Choosing operators to bound an electron attachment energy: 8 electrons in 6 orbitals of N-methylformamide with its C1–N bond stretched to 3.55 Å

N-methylformamide (C₂H₅NO, SMILES CNC=O, with its heavy atoms numbered from the left), with its C1–N bond stretched from 1.44 to 3.55 Å. Its heavy atoms lie in the xy plane. Bond lengths in Å: N–C3 1.34; C3–O 1.20. We keep 8 electrons in 6 localized RHF/6-31G* orbitals, and freeze the other 24. Filled in the mean field: 1 = σ(C3–O), 2 = σ(C1–N), 3 = p(O), 4 = πz(N–C3). Empty: 5 = σ*(C1–N), 6 = σ*(C3–O).

Let a_p and b_p remove an up and a down electron from orbital p, and E_pq = a_p†a_q + b_p†b_q. Then H = Σ h_pq E_pq + ½ Σ (pq|rs) (E_pq E_rs − δ_qr E_ps) is defined by these rounded integrals, with h_pq = h_qp and (pq|rs) = (qp|rs) = (rs|pq). Any others are set to zero. That can drop small repulsion integrals, apart from their mean field, which we add to h. With that and the rounding, this H is only a model of the active space. Energies are in millihartree.
h11 = −4356, h22 = −2859, h33 = −3222, h44 = −2981, h55 = −1654, h66 = −2663, h12 = 68, h13 = −28, h15 = 119, h16 = 226, h23 = 139, h25 = 556, h26 = 15, h35 = 251, h36 = −30, h56 = −5
(11|11) = 917, (11|22) = 221, (11|33) = 656, (11|44) = 308, (11|55) = 159, (11|66) = 766, (22|22) = 586, (22|33) = 191, (22|44) = 488, (22|55) = 320, (22|66) = 243, (33|33) = 698, (33|44) = 252, (33|55) = 153, (33|66) = 582, (44|44) = 574, (44|55) = 241, (44|66) = 325, (55|55) = 472, (55|66) = 164, (66|66) = 704
(13|13) = 75, (14|14) = 2, (15|15) = 5, (16|16) = 171, (23|23) = 4, (24|24) = 58, (25|25) = 112, (26|26) = 7, (35|35) = 23, (36|36) = 31, (45|45) = 7, (46|46) = 5, (56|56) = 5
(11|12) = −4, (11|13) = −7, (11|15) = −42, (11|16) = −94, (11|23) = −28, (11|25) = −42, (11|26) = −27, (11|35) = −79, (11|36) = 7, (11|56) = 22, (22|12) = −3, (22|13) = 10, (22|16) = 25, (22|23) = −9, (22|25) = −150, (22|26) = 39, (22|35) = 11, (22|56) = −28, (33|13) = −5, (33|15) = −30, (33|16) = −143, (33|23) = −25, (33|25) = −30, (33|26) = −19, (33|35) = −90, (33|36) = 9, (33|56) = 21, (44|12) = −10, (44|13) = 14, (44|15) = −6, (44|16) = 37, (44|23) = −19, (44|25) = −135, (44|26) = 17, (44|35) = −10, (44|36) = 4, (44|56) = −19, (55|12) = 6, (55|13) = 8, (55|15) = 15, (55|16) = 7, (55|23) = 17, (55|25) = 62, (55|26) = 13, (55|35) = 48, (55|56) = −6, (66|12) = −6, (66|13) = −7, (66|15) = −33, (66|16) = −55, (66|23) = −25, (66|25) = −50, (66|26) = −23, (66|35) = −68, (66|36) = 6, (66|56) = 16
(12|13) = −4, (12|16) = −8, (12|25) = 5, (13|15) = −9, (13|25) = −2, (13|36) = −31, (13|56) = 7, (14|46) = 2, (15|16) = 11, (15|23) = 2, (15|25) = 8, (15|35) = 8, (15|36) = 5, (15|56) = −2, (16|23) = 3, (16|25) = −8, (16|26) = 2, (16|35) = 27, (16|36) = −5, (16|56) = −12, (23|25) = 14, (23|35) = 7, (24|34) = −4, (24|45) = −15, (24|46) = 2, (25|26) = −15, (25|35) = 19, (25|56) = 12, (26|35) = 4, (26|56) = −4, (35|56) = −4, (36|56) = −4

Let E₁ be the lowest energy of this finite-basis H for 8 electrons with total spin 0 (sector 1), and E₂ that for 9 electrons with total spin 1/2 (sector 2), in the same orbitals. To bound E₂ − E₁ we need both energies from both sides. ⟨H⟩ is linear in the moments γ_pq = ⟨E_pq⟩ and Γ(pq|rs) = ⟨E_pq E_rs⟩ − δ_qr γ_ps, the spin-free one- and two-electron reduced density matrices (RDMs). As H is real, we can take the state to be real, with γ_pq = γ_qp and Γ(pq|rs) = Γ(rs|pq) = Γ(qp|sr). Minimizing ⟨H⟩ over all values of the moments that meet a chosen set of necessary conditions is a semidefinite program, and gives a lower bound (the variational 2-RDM method, or bootstrap).

Our operators are the excitations E_pq, the triplet excitations M_pq = √6 b_p†a_q, the singlet pairs S_pq = b_q a_p + b_p a_q, the triplet pairs T_pq = √6 a_q a_p, the hole pairs S† and T†, and c_p = √2 a_p and c†. The square roots only clear fractions. Averaging a state over all directions of its spin leaves γ and Γ unchanged, so we always do so, for trial states too. Then γ and Γ determine the averages of our operators' products. Normal ordering gives
⟨E_pq†E_rs⟩ = δ_pr γ_qs + Γ(qp|rs)
⟨M_pq†M_rs⟩ = 3δ_pr γ_qs − Γ(qp|rs) − 2Γ(qs|rp)
⟨S_pq†S_rs⟩ = Γ(pr|qs) + Γ(ps|qr)
⟨T_pq†T_rs⟩ = Γ(pr|qs) − Γ(ps|qr)
For holes, add 2δ_pq w_rs + 2δ_rs w_pq − δ_ps w_rq − δ_rq w_ps to each Γ(pq|rs), where w = δ − γ.

The N-representability conditions that we impose are:
- Sum rules, two for the number of electrons and one for the total spin: in sector 1, Σ γ_pp = 8, Σ_r Γ(pq|rr) = 7γ_pq and Σ_r Γ(pr|rq) = −2γ_pq, and in sector 2, Σ γ_pp = 9, Σ_r Γ(pq|rr) = 8γ_pq and Σ Γ(pq|qp) = −24.
- Box bounds: 0 ≤ γ_pp ≤ 2, 0 ≤ Γ(pp|qq) ≤ 4, and any other γ is within ±1 and Γ within ±2.
- ⟨A†A⟩ ≥ 0 for each single operator A above.
- The square O†O has ⟨O†O⟩ ≥ 0 for every real combination O of the operators in a chosen basis, so that their moment matrix ⟨A†B⟩ is positive semidefinite. It has a block for each type of operator, and the constant 1 counts as type E. Complete blocks give the P (S, T), Q (S†, T†) and G (E, M) conditions.

This H is small enough to diagonalize, so we do that first. To make a trial state for each sector, we take the main kets of its exact lowest state, and optimize and round their amplitudes. Each trial state, which we don't normalize, gives an upper bound. In its kets, pq creates the singlet pair a_p†b_q† + a_q†b_p†, pp creates a_p†b_p†, and a lone p creates a_p†.
ψ₁ = 500|11 22 33 44⟩ − 77|11 33 44 55⟩ + 42|11 25 33 44⟩ − 27|22 33 44 66⟩ + 24|11 23 44 55⟩ + 18|11 22 35 44⟩ − 14|11 22 44 55⟩ − 7|11 22 44 66⟩ + 6|11 33 44 56⟩ + 6|12 33 44 55⟩ − 6|16 22 35 44⟩ + 4|33 44 55 66⟩ − 3|11 26 35 44⟩ + 3|13 22 44 55⟩ − 3|22 33 44 56⟩ − 3|25 33 44 66⟩ + 2|13 22 44 56⟩ + 2|15 22 33 44⟩ + 2|16 22 44 55⟩ + 2|16 25 33 44⟩ − |16 33 44 55⟩ − |23 44 55 66⟩
Its energy is U₁ ≈ −15906.895, and its correlation energy, counted from its first ket, is 32. The orbitals hold 1.99, 1.94, 1.99, 2.00, 0.07 and 0.01 electrons.

ψ₂ = 200|11 22 33 44 5⟩ + 30|11 33 44 55 2⟩ + 19|11 22 44 55 3⟩ − 11|22 33 44 66 5⟩ + 4|22 33 44 55 1⟩ − 3|11 22 44 66 5⟩ + 3|11 33 44 56 2⟩ + 2|11 22 33 44 6⟩ − 2|33 44 55 66 2⟩ − |11 22 36 44 5⟩ + |11 25 33 44 6⟩ − |11 33 44 55 6⟩ + |16 22 44 55 3⟩ + |22 33 44 55 6⟩ − |22 33 44 66 1⟩ − |22 44 55 66 3⟩
Its energy is U₂ ≈ −15954.668, and its correlation energy, counted from the determinant of its most occupied natural orbitals, is 10.0. The orbitals hold 1.99, 1.98, 1.99, 2.00, 1.03 and 0.01 electrons. We also solve each sector with complete blocks beforehand, and use those bounds and the exact energies to decide when to stop.

Each sector's gap is its U minus its lower bound, a gain is a rise of that bound, and the window on E₂ − E₁ is the sum of the two gaps. We use one basis for both sectors. We start with the operators that come nearest to annihilating ψ₁:
Block E: all but the constant, E11, E22, E33, E44, E51, E52, E53, E54, E61, E62, E63 and E64
Block M: all but M51, M52, M53, M54, M61, M62, M63 and M64
Block S: S15, S16, S25, S26, S35, S36, S45, S46, S55, S56, S66
Block S†: all but S55†, S56† and S66†
Block T: all but T12, T13, T14, T23, T24 and T34
Block T†: all but T26† and T56†
Block c: c5, c6
Block c†: all but c5† and c6†
The bounds are then −17053 and −17116.

At each step we look for single operators or groups of up to three that would rule out either sector's minimizer, and shortlist them by cheap estimates that use the trial states. We try each candidate by solving both sectors again, and keep the one that narrows the window most per operator. Those that we show or work through are picked afterwards: the winner, the best for each sector alone, and a sample that favours the better ones. We give each with the lowest eigenvalue that its block would have at each sector's minimizer. It can gain only where that is negative. Choices are made before rounding, and ties or very near ties are broken arbitrarily. Gains, losses and computed bounds follow from the rounded gaps, so a very small gain or loss shows as zero. Moments, matrix entries, weights and other diagnostics are each rounded from unrounded values, so they can disagree in the last digits, or show as zero when small. Numbers are computed in floating point unless they are called proved. Proved bounds are rounded outwards, and their differences come from the printed numbers. By the minimizer we mean the optimal moments, taken near their analytic centre if they aren't unique.

The dual solution is a certificate: it writes ⟨H⟩ as the bound plus nonnegative terms, such as weighted squares. A term's slack is its value in ψ, so the slacks add up to the gap and show where the bound, or ψ, falls short. In a tight certificate, an operator's square can therefore have a large weight only if the operator nearly annihilates ψ. A certificate's split into squares isn't unique, so squares that we quote in different places can come from different splits.

Step 1. The gaps are 1146 and 1161. We try 20 candidates, and show 7.
Sector 1. Slack in each block or other part of the certificate, leaving out any that rounds to zero: box bounds 1117, single operators 8, E 2, M 5, S 3, S† 9, T† 2.
The minimizer in sector 1 has Γ(15|16) = −2 (−0.01 in ψ₁; coefficient 22 in ⟨H⟩, counting every term with this moment), Γ(16|16) = −2 (−0.11 in ψ₁; coefficient 171 in ⟨H⟩), γ11 = 2, γ55 = 0, γ56 = 0, γ66 = 0, Γ(15|51) = 0, Γ(15|61) = 0 and Γ(16|61) = 0. For O = E15 + E16 + E61,
⟨O†O⟩ = [γ55 + Γ(15|51)] + [γ66 + Γ(16|61)] + [γ11 + Γ(16|61)] + 2[γ56 + Γ(15|61)] + 2Γ(15|16) + 2Γ(16|16) = 0.00 + 0.00 + 2.00 + 0.00 − 4.00 − 4.00 = −6.00, against 1.8 in ψ₁.
add | eigenvalue in sector 1 | in sector 2 | gain in sector 1 | in sector 2
E51 | −3.7 | −4.0 | 136 | 138
E52 | −3.7 | −4.0 | 371 | 420
E61 | −4.3 | −4.0 | 523 | 532
M51 | −12 | −13 | 219 | 228
M51, M52, M53 | −18 | −19 | 657 | 692
S55† | −8.8 | −11 | 414 | 434
T12, T23 | −3.0 | −1.1 | 8 | 0
We keep E61, which moves an electron from σ(C3–O) to σ*(C3–O). To see why E16 and E61 go together, note that E16|22 33 44 66 5⟩ = E61|11 22 33 44 5⟩. These kets have amplitudes −11 and 200 in ψ₂, so they cancel in E16 + 0.055 E61. Its square averages to 0.00015 in ψ₂, against 0.0062 for E16 alone. The new certificate in sector 2 has E61 in the square of E16 + 0.32 E35 + 0.13 E15 + 0.13 E61 + …, with weight 669, and its cross terms with E61 supply all of the coefficient 171 of Γ(16|16) in ⟨H⟩.

Step 2. The gaps are 623 and 629. We try 19 candidates, and show 6.
The minimizer in sector 1 has Γ(15|36) = −2 (0.01 in ψ₁; coefficient 10 in ⟨H⟩), Γ(15|15) = −2 (0.00 in ψ₁; coefficient 5 in ⟨H⟩), γ11 = 1.98, γ55 = 0.40, γ66 = 0.02, Γ(15|51) = −0.38, Γ(15|63) = 0.00 and Γ(36|63) = −0.01. For O = E51 + 0.9 E15 + 0.9 E36,
⟨O†O⟩ = [γ11 + Γ(15|51)] + 0.81[γ55 + Γ(15|51)] + 0.81[γ66 + Γ(36|63)] + 1.8Γ(15|15) + 1.8Γ(15|36) + 1.62Γ(15|63) = 1.60 + 0.02 + 0.01 − 3.60 − 3.60 + 0.00 = −5.57, against 1.9 in ψ₁.
add | eigenvalue 1 | eigenvalue 2 | gain 1 | gain 2
E51 | −3.2 | −3.5 | 88 | 94
E52 | −3.2 | −3.6 | 333 | 387
E63 | −2.1 | −2.0 | 78 | 78
M52 | −10 | −11 | 368 | 394
S13 | −3.9 | −3.6 | 57 | 51
S55† | −9.4 | −11 | 415 | 434
We keep S55†, which puts a singlet pair into σ*(C1–N).

Step 3. The gaps are 208.0 and 194.5. We try 16 candidates, and show 8.
Sector 1. Slack by part: box bounds 180, E 19, M 5, S† 3, T† 1.
Sector 1. Terms with most slack, taking at most one from each block: 31(2 + Γ(36|36)) has 61; 30(2 − Γ(25|26)) has 59.
Sector 1. The off-diagonal moments that lower the minimizer's energy most, relative to ψ₁, are Γ(36|36) = −2 (−0.03 in ψ₁; coefficient 31 in ⟨H⟩), Γ(25|26) = 2 (0.02 in ψ₁; coefficient −30 in ⟨H⟩) and γ25 = 0.08 (0.13 in ψ₁; coefficient 1112 in ⟨H⟩).
The minimizer in sector 1 has Γ(46|46) = −2 (0.00 in ψ₁; coefficient 5 in ⟨H⟩), Γ(36|36) = −2 (−0.03 in ψ₁; coefficient 31 in ⟨H⟩), γ33 = 1.88, γ44 = 1.97, γ66 = 0.03, Γ(33|33) = 1.76, Γ(34|34) = 0.00, Γ(44|44) = 1.94 and Γ(66|66) = 0.01. For O = S33† + S44† + S66†,
⟨O†O⟩ = [4 − 4γ33 + 2Γ(33|33)] + [4 − 4γ44 + 2Γ(44|44)] + [4 − 4γ66 + 2Γ(66|66)] + 4Γ(34|34) + 4Γ(36|36) + 4Γ(46|46) = 0.00 + 0.00 + 3.90 + 0.00 − 8.00 − 8.00 = −12.10, against 3.9 in ψ₁.
add | eigenvalue 1 | eigenvalue 2 | gain 1 | gain 2
E52 | −1.3 | −1.6 | 56.5 | 59.3
E53 | −1.3 | −1.6 | 26.1 | 18.9
E62 | −2.6 | −2.6 | 76.9 | 86.9
M62 | −6.3 | −6.3 | 67.6 | 71.7
M63 | −5.5 | −5.1 | 91.9 | 87.0
S13 | −1.8 | −1.4 | 23.5 | 19.8
S22 | −4.1 | −4.0 | 71.7 | 70.4
S66† | −5.2 | −5.2 | 89.3 | 91.9
We keep S66†, which puts a singlet pair into σ*(C3–O). Note that S11†|22 33 44 66 5⟩ = S66†|11 22 33 44 5⟩. These kets have amplitudes −11 and 200 in ψ₂, so they cancel in S11† + 0.055 S66†. Its square averages to 0.00011 in ψ₂, against 0.012 for S11† alone. The new certificate in sector 2 has S66† in the square of S11† + 0.29 S33† − 0.08 S13† + 0.07 S66† + …, with weight 391, and its cross terms with S66† supply all of the coefficient 31 of Γ(36|36) in ⟨H⟩.

Step 4. The gaps are 118.7 and 102.6. We try 18 candidates, and show 8.
Sector 1. Terms with most slack: 30(2 − Γ(25|26)) has 59; 10(2 + Γ(15|36)) has 20.
Sector 1. Off the diagonal, the energy is lowered most by Γ(25|26) = 2 (0.02 in ψ₁; coefficient −30 in ⟨H⟩), γ25 = 0.100 (0.132 in ψ₁; coefficient 1112 in ⟨H⟩) and Γ(16|35) = −0.64 (−0.05 in ψ₁; coefficient 54 in ⟨H⟩).
The minimizer in sector 1 has Γ(25|26) = 2 (0.02 in ψ₁; coefficient −30 in ⟨H⟩), γ22 = 1.92, γ55 = 0.20, γ66 = 0.02, Γ(22|22) = 1.89, Γ(55|66) = 0.03 and Γ(56|65) = −0.01. For O = S22† − 0.8 S56†,
⟨O†O⟩ = [4 − 4γ22 + 2Γ(22|22)] + 0.64[2 − γ55 − γ66 + Γ(55|66) + Γ(56|65)] − 3.2Γ(25|26) = 0.10 + 1.15 − 6.40 = −5.15, against 1.2 in ψ₁.
add | eigenvalue 1 | eigenvalue 2 | gain 1 | gain 2
E52 | −1.3 | −1.6 | 56.9 | 59.5
E52, E53 | −2.1 | −2.4 | 89.9 | 79.8
E63 | −1.3 | −1.2 | 19.8 | 19.7
M61 | −2.5 | −2.1 | 22.7 | 20.7
M63 | −3.0 | −2.5 | 34.7 | 28.1
S13 | −1.9 | −1.4 | 24.3 | 19.9
S22 | −2.6 | −2.5 | 58.2 | 56.6
S56† | −4.4 | −4.5 | 85.0 | 82.2
We keep S56†, which puts a singlet pair into σ*(C1–N) and σ*(C3–O).

Step 5. The gaps are 33.7 and 20.43. We try 16 candidates, and show 9.
Sector 1. Slack by part: box bounds 15.8, E 11.3, M 3.0, S 0.4, S† 2.4, T† 0.8.
Sector 2. Slack by part: box bounds 16.0, E 2.6, M 0.5, S† 0.7, T† 0.6.
Sector 2. Terms with most slack: 4.2(2 + Γ(26|35)) has 8; 3.8(2 − Γ(25|36)) has 8; the square of E35 + 0.51 E16 − 0.34 E25 + 0.23 E26 + … with weight 227 has 2.1.
Sector 2. Off the diagonal, the energy is lowered most by Γ(26|35) = −2 (0.00 in ψ₂; coefficient 8 in ⟨H⟩), Γ(16|35) = −0.13 (−0.01 in ψ₂; coefficient 54 in ⟨H⟩) and γ35 = −0.104 (−0.092 in ψ₂; coefficient 502 in ⟨H⟩).
The minimizer in sector 1 has Γ(26|35) = −2 (−0.02 in ψ₁; coefficient 8 in ⟨H⟩), γ33 = 1.91, γ55 = 0.17, Γ(22|55) = 0.19, Γ(25|36) = 1.97, Γ(25|52) = −0.07, Γ(33|66) = 0.01 and Γ(36|63) = −0.01. For O = M25 − 0.3 M63,
⟨O†O⟩ = [3γ55 − 2Γ(22|55) − Γ(25|52)] + 0.09[3γ33 − 2Γ(33|66) − Γ(36|63)] + 0.6[Γ(25|36) + 2Γ(26|35)] = 0.20 + 0.51 − 1.22 = −0.51, against 0.67 in ψ₁.
add | eigenvalue 1 | eigenvalue 2 | gain 1 | gain 2
E51 | −0.12 | −0.039 | 5.5 | 3.23
E52 | −1.3 | −1.6 | 15.4 | 16.01
E53 | −1.3 | −1.6 | 24.1 | 18.28
M51 | −0.037 | −0.029 | 1.0 | 3.17
M61 | −0.052 | −0.0086 | 3.1 | 0.50
M63 | −0.58 | −0.61 | 15.0 | 15.27
T13 | −0.15 | 0.012 | 3.5 | 0.00
T26† | −0.011 | −0.0056 | 0.6 | 0.28
T56† | −2.2 | −2.8 | 22.4 | 19.43
We keep E53, which moves an electron from p(O) to σ*(C1–N).

Step 6. The gaps are 9.60 and 2.149. We try 22 candidates, and show 8.
The minimizer in sector 2 has γ16 = −0.005 (0.001 in ψ₂; coefficient 452 in ⟨H⟩) and Γ(36|36) = −0.07 (−0.03 in ψ₂; coefficient 31 in ⟨H⟩). For A = E36, B = E31, C = E21 and D = E63,
⟨A†A⟩ = γ66 + Γ(36|63) = 0.00296
⟨A†B⟩ = γ16 + Γ(13|36) = −0.00125, ⟨B†B⟩ = γ11 + Γ(13|31) = 0.0099
⟨A†C⟩ = Γ(12|36) = 0.00150, ⟨B†C⟩ = Γ(12|31) = 0.0121, ⟨C†C⟩ = γ11 + Γ(12|21) = 0.0219
⟨A†D⟩ = Γ(36|36) = −0.0665, ⟨B†D⟩ = Γ(13|63) = 0.000, ⟨C†D⟩ = Γ(12|63) = 0.000, ⟨D†D⟩ = γ33 + Γ(36|63) = 1.98
So O = A + 0.5B − 0.4C + 0.03D has ⟨O†O⟩ = −0.00056, against 0.00078 in ψ₂.
add | eigenvalue 1 | eigenvalue 2 | gain 1 | gain 2
E22, E33, E52 | −0.13 | −0.017 | 4.69 | 1.050
E52 | −0.12 | −0.010 | 3.64 | 0.648
E62 | −0.083 | −0.0016 | 2.47 | 0.121
E63 | −0.0032 | −0.0014 | 0.23 | 0.141
M51 | −0.028 | −0.018 | 1.07 | 1.303
M52 | −0.094 | −0.0092 | 1.66 | 0.585
M63 | −0.0010 | −0.0052 | 0.03 | 0.476
T26†, T56† | −0.12 | −0.033 | 2.94 | 1.421
We keep E52, which moves an electron from σ(C1–N) to σ*(C1–N).

Step 7. The gaps are 5.96 and 1.501. We try 23 candidates, and show 10.
Sector 2. Terms with most slack: the square of S22† + 0.64 S11† − 0.62 S25† + 0.58 S33† + … with weight 97 has 0.41; the square of E16 + 0.38 E35 − 0.29 E56 + 0.25 E31 + … with weight 254 has 0.29.
The minimizer in sector 2 has Γ(11|15) = −0.024 (−0.019 in ψ₂; coefficient −84 in ⟨H⟩) and Γ(11|12) = −0.00257 (−0.00290 in ψ₂; coefficient −8 in ⟨H⟩). For A = M11, B = M21 and C = M51,
⟨A†A⟩ = 3γ11 − 3Γ(11|11) = 0.0015
⟨A†B⟩ = −3Γ(11|12) = 0.0077, ⟨B†B⟩ = 3γ11 − 2Γ(11|22) − Γ(12|21) = 0.0614
⟨A†C⟩ = −3Γ(11|15) = 0.072, ⟨B†C⟩ = −2Γ(11|25) − Γ(12|51) = 0.421, ⟨C†C⟩ = 3γ11 − 2Γ(11|55) − Γ(15|51) = 2.91
So O = A + 0.9B − 0.15C has ⟨O†O⟩ = −0.0047, against 0.0012 in ψ₂.
add | eigenvalue 1 | eigenvalue 2 | gain 1 | gain 2
E33 | −0.014 | −0.0025 | 0.41 | 0.162
M51 | −0.0016 | −0.010 | 0.06 | 0.692
M52, M53 | −0.025 | −0.010 | 0.23 | 0.441
M52, M53, M61 | −0.028 | −0.010 | 0.41 | 0.670
M61 | −0.010 | −0.0034 | 0.16 | 0.220
S11 | −0.012 | −0.0040 | 0.36 | 0.034
S11, S22, S33 | −0.023 | −0.0091 | 1.62 | 0.340
S11, S23, S33 | −0.018 | −0.010 | 0.69 | 0.381
S22 | −0.015 | −0.0017 | 0.80 | 0.002
S22, S23, S33 | −0.025 | −0.0056 | 1.18 | 0.014
We keep S22, which takes a singlet pair from σ(C1–N). Note that S55|11 33 44 55⟩ = S22|11 22 33 44⟩. These kets have amplitudes −77 and 500 in ψ₁, so they cancel in S55 + 0.15 S22. Its square averages to 0.023 in ψ₁, against 0.11 for S55 alone. The new certificate in sector 1 has S22 in the square of S55 + 0.75 S25 + 0.44 S35 + 0.1 S22 + …, with weight 62, and its cross terms with S22 supply 24 of the coefficient 112 of Γ(25|25) in ⟨H⟩.

Step 8. The gaps are 5.16 and 1.499. We try 21 candidates, and show 9.
Sector 1. Slack by part: E 1.1, M 2.0, S 0.4, S† 1.3, T† 0.4.
Sector 2. Slack by part: E 0.50, M 0.32, S 0.01, S† 0.55, T† 0.12.
The minimizer in sector 2 has γ66 = 0.0088 (0.0071 in ψ₂) and γ23 = −0.0128 (−0.0139 in ψ₂; coefficient 278 in ⟨H⟩). For A = T26†, B = T36† and C = T56†,
⟨A†A⟩ = 6 − 3γ22 − 3γ66 + Γ(22|66) − Γ(26|62) = 0.058
⟨A†B⟩ = −3γ23 + Γ(23|66) − Γ(26|63) = 0.0344, ⟨B†B⟩ = 6 − 3γ33 − 3γ66 + Γ(33|66) − Γ(36|63) = 0.024
⟨A†C⟩ = −3γ25 + Γ(25|66) − Γ(26|65) = 0.422, ⟨B†C⟩ = −3γ35 + Γ(35|66) − Γ(36|65) = 0.273, ⟨C†C⟩ = 6 − 3γ55 − 3γ66 + Γ(55|66) − Γ(56|65) = 2.91
So O = A + 0.8B − 0.2C has ⟨O†O⟩ = −0.011, against 0.0022 in ψ₂.
add | eigenvalue 1 | eigenvalue 2 | gain 1 | gain 2
E51 | −0.00019 | −0.0039 | 0.04 | 0.364
E63 | −0.0014 | −0.0012 | 0.17 | 0.173
M51 | −0.0032 | −0.010 | 0.13 | 0.693
S11 | −0.014 | −0.0029 | 0.47 | 0.047
S11, S33 | −0.020 | −0.0067 | 0.82 | 0.338
S23 | −0.0054 | −0.0013 | 0.17 | 0.008
S33 | −0.0043 | −0.00068 | 0.07 | 0.002
T26† | −0.0034 | −0.0032 | 0.19 | 0.267
T26†, T56† | −0.0047 | −0.011 | 0.31 | 0.778
We keep M51, which moves an electron from σ(C3–O) to σ*(C1–N) and flips its spin. Note that M21|11 33 44 55 2⟩ = M51|11 22 33 44 5⟩. These kets have amplitudes 30 and 200 in ψ₂, so they cancel in M21 − 0.15 M51. Its square averages to 0.0012 in ψ₂, against 0.066 for M21 alone. The new certificate in sector 2 has M51 in the square of M21 + 0.83 M31 + 0.36 M11 − 0.23 M51 + …, with weight 66.

Step 9. The gaps are 5.03 and 0.806. We try 20 candidates, and show 9.
Sector 1. Terms with most slack: the square of M56 + 0.22 M31 + 0.2 M36 + 0.12 M16 + … with weight 95 has 1.7; the square of S11† + 0.78 S33† + 0.41 S22† + 0.22 S44† + … with weight 131 has 0.8.
Sector 2. Terms with most slack: the square of E16 + 0.16 E31 + 0.14 E26 + 0.13 E35 + … with weight 423 has 0.15; the square of S22† + 0.82 S11† − 0.67 S13† − 0.66 S25† + … with weight 98 has 0.11; the square of M11 + 0.49 M21 + 0.27 M66 + 0.22 M33 + … with weight 148 has 0.11.
The minimizer in sector 1 has Γ(55|66) = 0.018 (0.002 in ψ₁) and Γ(11|55) = 0.169 (0.145 in ψ₁). For A = E66, B = E11, C = E22 and D = E55,
⟨A†A⟩ = γ66 + Γ(66|66) = 0.0170
⟨A†B⟩ = Γ(11|66) = 0.0059, ⟨B†B⟩ = γ11 + Γ(11|11) = 3.976
⟨A†C⟩ = Γ(22|66) = 0.0210, ⟨B†C⟩ = Γ(11|22) = 3.8430, ⟨C†C⟩ = γ22 + Γ(22|22) = 3.842
⟨A†D⟩ = Γ(55|66) = 0.0179, ⟨B†D⟩ = Γ(11|55) = 0.1687, ⟨C†D⟩ = Γ(22|55) = 0.0516, ⟨D†D⟩ = γ55 + Γ(55|55) = 0.146
So O = A + 0.6B − 0.6C − 0.6D has ⟨O†O⟩ = −0.0068, against 0.0078 in ψ₁.
add | eigenvalue 1 | eigenvalue 2 | gain 1 | gain 2
E11, E22 | −0.011 | −0.0022 | 1.36 | 0.152
E22 | −0.0053 | −0.0014 | 0.10 | 0.075
E51 | −0.00024 | −0.00083 | 0.04 | 0.060
E63 | −0.0016 | −0.00062 | 0.21 | 0.071
M63 | −0.0033 | −0.0019 | 0.08 | 0.106
S23 | −0.0046 | −0.00059 | 0.14 | 0.001
S33 | −0.0047 | −0.00070 | 0.08 | 0.001
T26† | −0.0040 | −0.0019 | 0.25 | 0.120
T56† | −0.0022 | −0.0025 | 0.03 | 0.138
We keep E11 and E22. The sum E11 + E66 counts the electrons in σ(C3–O) and σ*(C3–O) together, and that number fluctuates much less than its parts: its variance is 0.0016 in ψ₁, against 0.013 for E11 alone. The new certificate in sector 1 has E11 in the square of E66 − 0.75 E55 + 0.71 E11 − 0.64 E22 + …, with weight 73.

Step 10. The gaps are 3.67 and 0.654. We try 21 candidates, and show 6.
Sector 1. Terms with most slack: the square of M56 + 0.38 M11 + 0.33 M31 + 0.22 M36 + … with weight 53 has 0.9; the square of S33† + 0.93 S11† + 0.5 S22† + 0.26 S44† + … with weight 100 has 0.7; the square of E16 − 0.25 E66 + 0.16 E26 − 0.16 E11 + … with weight 474 has 0.39.
The minimizer in sector 1 has Γ(36|36) = −0.072 (−0.03 in ψ₁; coefficient 31 in ⟨H⟩), Γ(16|16) = −0.124 (−0.107 in ψ₁; coefficient 171 in ⟨H⟩), Γ(11|11) = 1.99, Γ(13|13) = 0.00, Γ(33|33) = 1.96 and Γ(66|66) = 0.0074. For O = S66 + 0.06 S11 + 0.04 S33,
⟨O†O⟩ = 2Γ(66|66) + 0.0072Γ(11|11) + 0.0032Γ(33|33) + 0.24Γ(16|16) + 0.16Γ(36|36) + 0.0096Γ(13|13) = 0.0148 + 0.0143 + 0.0063 − 0.0298 − 0.0115 + 0.0000 = −0.0059, against 0.0031 in ψ₁.
add | eigenvalue 1 | eigenvalue 2 | gain 1 | gain 2
E33 | −0.0028 | −0.00013 | 0.42 | 0.023
E44 | −0.0047 | −0.000066 | 0.59 | 0.010
E63 | −0.0021 | −0.00057 | 0.27 | 0.061
M63 | −0.0021 | −0.0016 | 0.04 | 0.106
S11, S33 | −0.010 | −0.0066 | 0.28 | 0.046
S33 | −0.0022 | −0.0011 | 0.05 | 0.001
We keep E44, which counts the electrons in πz(N–C3).

Step 11. The gaps are 3.08 and 0.644. We try 20 candidates, and show 9.
Sector 1. Slack by part: E 0.83, M 0.74, S 0.30, S† 1.05, T† 0.16.
Sector 2. Slack by part: E 0.15, M 0.23, S† 0.17, T† 0.09.
The minimizer in sector 1 has Γ(11|66) = 0.007 (0.002 in ψ₁) and Γ(16|16) = −0.118 (−0.107 in ψ₁; coefficient 171 in ⟨H⟩). For A = M16 and B = M61,
⟨A†A⟩ = 3γ66 − 2Γ(11|66) − Γ(16|61) = 0.0182
⟨A†B⟩ = −3Γ(16|16) = 0.354, ⟨B†B⟩ = 3γ11 − 2Γ(11|66) − Γ(16|61) = 5.96
So O = A − 0.06B has ⟨O†O⟩ = −0.0028, against 0.00061 in ψ₁.
add | eigenvalue 1 | eigenvalue 2 | gain 1 | gain 2
1 | −0.00061 | −0.000030 | 0.40 | 0.014
E33 | −0.0025 | −0.000086 | 0.40 | 0.014
M53 | −0.00078 | −0.00046 | 0.01 | 0.016
M61 | −0.0055 | −0.0013 | 0.39 | 0.037
M63 | −0.0028 | −0.0015 | 0.04 | 0.104
S12 | −0.00018 | −0.000024 | 0.01 | 0.000
S23, S33 | −0.0089 | −0.0019 | 0.14 | 0.002
S33 | −0.0016 | −0.0011 | 0.02 | 0.001
T56† | −0.00034 | −0.0013 | 0.00 | 0.087
We keep M61, which moves an electron from σ(C3–O) to σ*(C3–O) and flips its spin. Note that M16|22 33 44 66⟩ = −M61|11 22 33 44⟩. These kets have amplitudes −27 and 500 in ψ₁, so they cancel in M16 − 0.054 M61. Its square averages to 0.00039 in ψ₁, against 0.018 for M16 alone. The new certificate in sector 1 has M61 in the square of M16 − 0.81 M11 − 0.62 M66 − 0.06 M61 + …, with weight 111, and its cross terms with M61 supply 39 of the coefficient 171 of Γ(16|16) in ⟨H⟩.

Step 12. The gaps are 2.686 and 0.607. We try 20 candidates, and show 10.
Sector 1. Terms with most slack: the square of S33† + 0.46 S22† + 0.38 S11† + 0.27 S44† + … with weight 117 has 0.6; the square of M11 − 0.75 M16 + 0.69 M66 + 0.44 M56 + … with weight 90 has 0.36.
The minimizer in sector 2 has γ26 = −0.0229 (−0.0200 in ψ₂; coefficient 30 in ⟨H⟩) and Γ(26|53) = 0.00149 (0.00183 in ψ₂; coefficient 8 in ⟨H⟩). For A = T25†, B = T36† and C = T56†,
⟨A†A⟩ = 6 − 3γ22 − 3γ55 + Γ(22|55) − Γ(25|52) = 0.0005
⟨A†B⟩ = Γ(23|56) − Γ(26|53) = −0.0035, ⟨B†B⟩ = 6 − 3γ33 − 3γ66 + Γ(33|66) − Γ(36|63) = 0.0256
⟨A†C⟩ = 3γ26 + Γ(25|56) − Γ(26|55) = −0.050, ⟨B†C⟩ = −3γ35 + Γ(35|66) − Γ(36|65) = 0.265, ⟨C†C⟩ = 6 − 3γ55 − 3γ66 + Γ(55|66) − Γ(56|65) = 2.90
So O = A − 0.5B + 0.06C has ⟨O†O⟩ = −0.0011, against 0.00004 in ψ₂.
add | eigenvalue 1 | eigenvalue 2 | gain 1 | gain 2
1 | −0.00035 | −0.000027 | 0.218 | 0.012
E33 | −0.0011 | −0.000075 | 0.218 | 0.012
E63 | −0.0034 | −0.00056 | 0.285 | 0.062
M62 | −0.00035 | −0.00055 | 0.018 | 0.027
M63 | −0.0032 | −0.0016 | 0.062 | 0.120
M64 | −0.00066 | −0.000048 | 0.013 | 0.004
S11, S33 | −0.010 | −0.0068 | 0.198 | 0.045
S23, S33 | −0.011 | −0.0020 | 0.153 | 0.001
S33 | −0.0022 | −0.0011 | 0.034 | 0.000
T56† | −0.0016 | −0.0012 | 0.078 | 0.097
We keep E63, which moves an electron from p(O) to σ*(C3–O).

Step 13. The gaps are 2.401 and 0.545. We try 19 candidates, and show 8.
Sector 2. Terms with most slack: the square of M21 + 0.75 M11 + 0.58 M31 + 0.45 M66 + … with weight 69 has 0.10; the square of S22† − 0.65 S25† − 0.61 S13† + 0.42 S11† + … with weight 111 has 0.09; the square of E16 − 0.24 E31 + 0.23 E26 + 0.21 E21 + … with weight 460 has 0.08.
The minimizer in sector 1 has γ66 = 0.0100 (0.0076 in ψ₁). For A = T16†, B = T36† and C = T56†,
⟨A†A⟩ = 6 − 3γ11 − 3γ66 + Γ(11|66) − Γ(16|61) = 0.0013
⟨A†B⟩ = −3γ13 + Γ(13|66) − Γ(16|63) = 0.0061, ⟨B†B⟩ = 6 − 3γ33 − 3γ66 + Γ(33|66) − Γ(36|63) = 0.034
⟨A†C⟩ = −3γ15 + Γ(15|66) − Γ(16|65) = 0.043, ⟨B†C⟩ = −3γ35 + Γ(35|66) − Γ(36|65) = −0.22, ⟨C†C⟩ = 6 − 3γ55 − 3γ66 + Γ(55|66) − Γ(56|65) = 5.75
So O = A − 0.3B − 0.02C has ⟨O†O⟩ = −0.0014, against 0.0013 in ψ₁.
add | eigenvalue 1 | eigenvalue 2 | gain 1 | gain 2
1 | −0.00040 | −0.000020 | 0.278 | 0.010
E51 | −0.0011 | −0.00018 | 0.259 | 0.008
M63 | −0.0013 | −0.0015 | 0.032 | 0.079
S11, S23, S33 | −0.013 | −0.0068 | 0.270 | 0.035
S12, S23, S33 | −0.0084 | −0.0020 | 0.229 | 0.002
S23, S33 | −0.0075 | −0.0019 | 0.167 | 0.002
S33 | −0.0012 | −0.00091 | 0.041 | 0.001
T56† | −0.0015 | −0.0012 | 0.091 | 0.070
We keep the constant.

Step 14. The gaps are 2.123 and 0.535. We try 20 candidates, and show 7.
The minimizer in sector 2 has Γ(36|36) = −0.038 (−0.029 in ψ₂; coefficient 31 in ⟨H⟩) and Γ(36|63) = −0.0060 (−0.0066 in ψ₂; coefficient 31 in ⟨H⟩). For A = M36 and B = M63,
⟨A†A⟩ = 3γ66 − 2Γ(33|66) − Γ(36|63) = 0.0012
⟨A†B⟩ = −3Γ(36|36) = 0.113, ⟨B†B⟩ = 3γ33 − 2Γ(33|66) − Γ(36|63) = 5.95
So O = A − 0.02B has ⟨O†O⟩ = −0.00094, against 0.00035 in ψ₂.
add | eigenvalue 1 | eigenvalue 2 | gain 1 | gain 2
E51 | −0.0012 | −0.00016 | 0.282 | 0.008
E62 | −0.0016 | −0.00010 | 0.086 | 0.007
M63 | −0.0015 | −0.0015 | 0.034 | 0.074
M64 | −0.00030 | −0.000034 | 0.003 | 0.002
S11, S23, S33 | −0.012 | −0.0068 | 0.239 | 0.037
S11, S33 | −0.0060 | −0.0062 | 0.127 | 0.037
S23 | −0.00043 | −0.00095 | 0.009 | 0.001
We keep E51, which moves an electron from σ(C3–O) to σ*(C1–N).

Step 15. The gaps are 1.841 and 0.527. We try 20 candidates, and show 7.
The minimizer in sector 2 has Γ(36|63) = −0.0060 (−0.0066 in ψ₂; coefficient 31 in ⟨H⟩). For A = M23, B = M36 and C = M53,
⟨A†A⟩ = 3γ33 − 2Γ(22|33) − Γ(23|32) = 0.06617
⟨A†B⟩ = −3Γ(23|63) = 0.00121, ⟨B†B⟩ = 3γ66 − 2Γ(33|66) − Γ(36|63) = 0.00125
⟨A†C⟩ = −Γ(23|35) − 2Γ(25|33) = 0.4345, ⟨B†C⟩ = −3Γ(35|36) = −0.0011, ⟨C†C⟩ = 3γ33 − 2Γ(33|55) − Γ(35|53) = 2.908
So O = A − B − 0.15C has ⟨O†O⟩ = −0.00025, against 0.00077 in ψ₂.
add | eigenvalue 1 | eigenvalue 2 | gain 1 | gain 2
E54 | −0.000005 | −0.000005 | 0.001 | 0.001
E62 | −0.0015 | −0.00011 | 0.079 | 0.009
M53 | −0.00063 | −0.00077 | 0.021 | 0.049
M62 | −0.00023 | −0.00061 | 0.014 | 0.035
M63 | −0.0020 | −0.0014 | 0.044 | 0.074
S11 | −0.00074 | −0.0046 | 0.001 | 0.005
T26† | −0.0025 | −0.00072 | 0.104 | 0.048
We keep T26†, which puts a triplet pair into σ(C1–N) and σ*(C3–O). The operator T26† − 2.8 T36† puts an electron into the combination of orbitals φ2 − 2.8φ3 (where φ_p is orbital p), which already holds 2.00 electrons. So its square averages to only 0.028 in ψ₁, against 0.19 for T26† alone. The new certificate in sector 1 has T26† in the square of T16† + 0.61 T25† + 0.21 T15† − 0.13 T26† + 0.11 T36† + …, with weight 85, and its cross terms with T26† supply 64 of the coefficient 136 of γ12 in ⟨H⟩.

With 16 operators added, the gaps are 1.737 and 0.479. We stop here, because little is left to gain in this way. Complete blocks would leave 1.223 and 0.289.

The sum-of-squares certificate for the conditions that we chose, rounded to rational numbers and verified in exact arithmetic, proves E₁ ≥ −15908.632. These are some of its main squares:
weight | operator | slack
781 | E16 + 0.2 E44 + 0.19 E22 − 0.7 + … | 0.12
171 | S22† − 0.43 S25† + 0.12 S55† + 0.08 S44† + … | 0.13
153 | M16 − 0.31 M66 − 0.28 M11 − 0.11 M56 + … | 0.07
132 | E55 + 0.83 E22 − 0.82 E66 − 1.23 + … | 0.30

The sum-of-squares certificate for the conditions that we chose, rounded to rational numbers and verified in exact arithmetic, proves E₂ ≥ −15955.148. These are some of its main squares:
weight | operator | slack
730 | E16 + 0.14 E44 + 0.13 E22 − 0.68 + … | 0.053
162 | E31 − 0.33 E13 − 0.32 E23 + 0.22 E11 + … | 0.030
155 | M16 − 0.18 M26 − 0.16 M31 + 0.15 M36 + … | 0.020
69 | M31 + 0.37 M26 + 0.33 M13 + 0.23 M21 + … | 0.029

With the trial states, we have proved −15908.632 ≤ E₁ ≤ −15906.894 and −15955.148 ≤ E₂ ≤ −15954.668, and so −48.254 ≤ E₂ − E₁ ≤ −46.036. In particular, sector 2 is the lower. This holds for this rounded H, and is not a bound for the real molecule. Our earlier diagonalization gave E₂ − E₁ ≈ −47.802.